Saturation field of competing exchange on a six-coordinated trigonal net, J = (1, −2, 1)

Spins 1/2 sit on an infinite six-coordinated trigonal net. Its 3D cell has three sites (A1 to A3), and A2(0,1,−1) is A2 shifted by (0,1,−1) cells. Each cell's nine bonds form three symmetry classes:
class 1, J₁ = 1: A1–A2(0,1,−1), A1–A3(−1,1,0), A2–A3(1,0,1) (making chains)
class 2, J₂ = −2: A1–A2(0,0,−1), A1–A3(−1,1,−1), A2–A3(0,1,0) (making chains)
class 3, J₃ = 1: A1–A2, A1–A3, A2–A3 (making triangles)
H = Σ J Sᵢ·Sⱼ − h Σ Sᶻᵢ counts each bond once, with ħ = 1. Bound h*, the least h at which the fully polarized state is a ground state.

Bounds are rounded outwards (lower ones down, upper ones up). Gaps come from the printed bounds.

Let p₁, p₂, p₃ average the singlet projector Π = 1/4 − S·S by class, and n average ν = 1/2 − Sᶻ. A cell's energy exceeds the polarized state's by −3p₁ + 6p₂ − 3p₃ + 3hn. Since 0 ≤ Πᵢⱼ ≤ νᵢ + νⱼ, and the antiferromagnetic couplings sum to 4 at A1, h* ≤ 4.

Give a magnon, or one flipped spin, the amplitudes u = 4, −3, −4 on A1, A2, A3, changing sign with each step along the third axis. A bond's Π is then (Δu)²/2, and by class Σ(Δu)² is 1² + 7² + 8² = 114, 2 × 1² = 2 and 1² + 7² + 8² = 114. So h* ≥ (114 − 2 × 2 + 114)/(2 × 41) = 112/41 > 2.731.

This optimized state lies below the polarized one for h under its entry, by interval arithmetic.
state | h* ≥
one magnon, with Bloch phases (60°, 140°, −140°) per cell | 3.319
A search for compact bound states of two, three or four magnons found none that beats one magnon.

Spread the coefficients of −3p₁ + 6p₂ − 3p₃ + 3hn over a cluster to make an operator W, perhaps with added terms whose weights cancel over equivalent places. If W ≥ 0, then summing its symmetry copies shows that no state lies below the polarized one, so h* ≤ h. Here is one of 12 clusters tried with tuned weights, the best trade-off of bound and simplicity in its size range:
I, A1 with four of its six neighbours and one further site: A1, A2, A3, A2(0,0,−1), A3(−1,1,−1), A2(−1,0,−1)
The table has the best h at which a search by Newton's method certified each, to 0.001, with the number of free weights in brackets.
cluster | sites | equal weights | tuned weights | added pair terms | added three-site terms | gap relative to 3.319 | seconds
I | 6 | 6.942 | 3.320 (9) | 3.320 (19) | 3.320 (25) | 0.030% | 0.5

At h = 3.32, number the sites of I from 1 to 6 and share out these weights evenly:
Π, class 1, total −3: −3 over 3–6
Π, class 2, total 6: 0 over 1–4; 3 over 1–5; 3 over 5–6
Π, class 3, total −3: −1.3949 over 1–2; −0.2102 over 1–3; −1.3949 over 2–3
ν, total 9.96: 1.1138 over 1; 2.0929 over 2; 4.1138 over 3; 0.0005 over 4; −0.1805 over 5; 2.8195 over 6
With 1 to 6 flipped spins, W's lowest levels are 0.00042, 0.00092, 0.12, 0.38, 2.9, 10. Interval Cholesky factorization proves W ≥ 0.00041 outside the polarized state, where it vanishes, so h* ≤ 3.32.

So 3.319 ≤ h* ≤ 3.320. The two sides are only 0.001 apart.